Cutting a 16-site piece of the square lattice into fragments: lower bounds in the attractive Hubbard model

The sites, with one orbital each, lie on a square grid:

 1   2
 3   4   5   6   7
     8   9  10  11  12
        13  14
        15  16

The 21 nearest-neighbour bonds are 1–2, 3–4–5–6–7, 8–9–10–11–12, 13–14, 15–16, 1–3, 2–4, 4–8, 5–9, 6–10, 7–11, 9–13, 10–14, 13–15 and 14–16. The Hamiltonian is H = −t Σ hᵢⱼ + U Σ nᵢ↑nᵢ↓, where hᵢⱼ = Σσ (c†ᵢσ cⱼσ + h.c.) hops along a bond. Here t = 1 and U = −6, so energies are in units of t.

We bound E₀, the lowest energy of this finite lattice model with 15 electrons, using interacting pieces of at most six sites.

Bounds are rounded outwards (lower ones down, upper ones up, after a tiny safety margin that can shift even round values). Gaps and percentages come from the printed numbers.

From above, the best determinant found gives −49.482 and a matrix-product state of bond dimension 200 gives E₀ ≤ −51.135, with a hopping energy of −14.1. For a lower bound, put xᵢ = nᵢ − 1 and qᵢ = xᵢ²/2. Since Σxᵢ = −1, the on-site terms equal −6Σqᵢ + 3, and any multiple μ(Σxᵢ + 1) can be subtracted. If H is cut into pieces, E₀ is at least the sum of their lowest eigenvalues, each taken over all electron numbers N and spins S (Anderson's bound).

Start with the bonds. Each term is shared equally among those of the 21 pieces that contain it. Here μ = −0.6, which leaves a constant of 3.6. Like pieces share a row.

piece | how many | N, S | energy ≥
−h₁₂ − 3(q₁ + q₂) + 0.3(x₁ + x₂) | 3 | 2, 0 | −4.001
−h₂₄ − 3q₂ − 1.5q₄ + 0.3x₂ + 0.15x₄ | 4 | 2, 0 | −3.434
−h₄₅ − 1.5q₄ − 2q₅ + 0.15x₄ + 0.2x₅ | 6 | 2, 0 | −3.060
−h₅₆ − 2(q₅ + q₆) + 0.2(x₅ + x₆) | 2 | 2, 0 | −3.237
−h₆₇ − 2q₆ − 3q₇ + 0.2x₆ + 0.3x₇ | 4 | 2, 0 | −3.616
−h₉,₁₀ − 1.5(q₉ + q₁₀) + 0.15(x₉ + x₁₀) | 1 | 2, 0 | −2.887
−h₁₁,₁₂ − 2q₁₁ − 6q₁₂ + 0.2x₁₁ + 0.6x₁₂ | 1 | 2, 0 | −4.970

So E₀ ≥ 3.6 − 3×4.001 − 4×3.434 − 6×3.060 − 2×3.237 − 4×3.616 − 2.887 − 4.970 = −69.294. The pieces' ground states disagree: ⟨q₁₁⟩ is 0.350 in {10, 11} but 0.439 in {11, 12} (the symmetry-averaged trial state has 0.402). Moving a little of a term to the piece where it contributes the higher energy raises the sum.

The next table tunes the shares, then adds a free-electron piece that spans the whole graph (its minimum is −Σ|one-electron levels|), and then lets overlapping pieces trade terms Sᵢ·Sⱼ, xᵢxⱼ and longer hops that cancel in the sum. Each entry has its own tuned μ. A piece that lies inside a larger one is dropped. A linking piece is a bond that those rings miss, with its neighbours if that makes at most six.

pieces | how many | sites in each | equal | tuned | free piece | trades | gap/hopping energy | seconds
bonds | 21 | 2 | −69.25 | −68.74 | −61.58 | −61.58 | 74% | 3.3
stars (a site and its neighbours) | 15 | 3–5 | −58.28 | −55.50 | −55.50 | −55.37 | 30% | 8.3
connected triples | 40 | 3 | −60.95 | −59.04 | −58.16 | −58.09 | 49% | 14
squares with linking pieces | 7 | 4 | −56.86 | −55.90 | −55.90 | −55.84 | 33% | 2.5
connected sets of four | 75 | 4 | −60.40 | −55.29 | −55.29 | −54.84 | 26% | 190
fused squares (joined in pairs where they share a bond) with linking pieces | 6 | 4–6 | −55.74 | −54.29 | −54.29 | −54.21 | 22% | 15

For the fused squares with linking pieces, the three steps remove 31%, 0% and 2% of the equal shares' gap.

Here is a whole certificate on the fused squares with linking pieces, with the shares from the column “tuned” rounded. Here μ = −0.1, which leaves a constant of 3.1. A piece's slack is its mean in the trial state less its bound.

piece | copies | N, S | energy ≥ | slack
−(h₁₂ + h₁₃ + h₂₄ + h₃₄) − 6(q₁ + q₂ + q₃) − 2.4q₄ + 0.1(x₁ + x₂ + x₃ + x₄) | 1 | 4, 0 | −12.049 | 0.449
−(h₄₅ + h₄₈ + h₈₉) − 0.5h₅₆ − 0.9h₅₉ − 0.2h₉,₁₀ − 3.6q₄ − 5.9q₅ + 0.1q₆ − 6q₈ − 3q₉ + 0.1(x₅ + x₆ + x₈) | 1 | 6, 0 | −11.341 | 1.008
−0.5(h₅₆ + h₁₀,₁₁) − h₆₇ − 0.8h₆,₁₀ − 0.6h₇,₁₁ − 0.2h₉,₁₀ − 0.1q₅ − 6.1q₆ − 5.6q₇ − 2.9q₁₀ − 1.1q₁₁ + 0.1x₇ | 1 | 6, 0 | −9.470 | 0.656
−0.1(h₅₉ + h₁₃,₁₄) − 0.2h₆,₁₀ − 0.4h₉,₁₀ − 0.3(h₉,₁₃ + h₁₀,₁₄) − 2q₉ − 2.7q₁₀ − 0.5(q₁₃ + q₁₄) | 1 | 6, 0 | −3.478 | 0.398
−0.4h₇,₁₁ − 0.5h₁₀,₁₁ − h₁₁,₁₂ − 0.4q₇ + 0.1q₁₀ − 4.9q₁₁ − 6q₁₂ + 0.1(x₁₁ + x₁₂) | 1 | 2, 0 | −6.537 | 0.263
−0.2h₉,₁₀ − 0.7(h₉,₁₃ + h₁₀,₁₄) − 0.9h₁₃,₁₄ − (h₁₃,₁₅ + h₁₄,₁₆ + h₁₅,₁₆) − q₉ − 0.5q₁₀ − 5.5(q₁₃ + q₁₄) − 6(q₁₅ + q₁₆) + 0.1(x₉ + x₁₀ + x₁₃ + x₁₄ + x₁₅ + x₁₆) | 1 | 6, 0 | −14.636 | 0.501

So E₀ ≥ 3.1 − 12.049 − 11.341 − 9.470 − 3.478 − 6.537 − 14.636 = −54.411. The slacks add up to 3.275, which is this certificate's gap up to rounding, and 31% of that lies in the piece on {4, 5, 6, 8, 9, 10}. The best entry in the table of all the cuts gives −54.21 ≤ E₀ ≤ −51.135.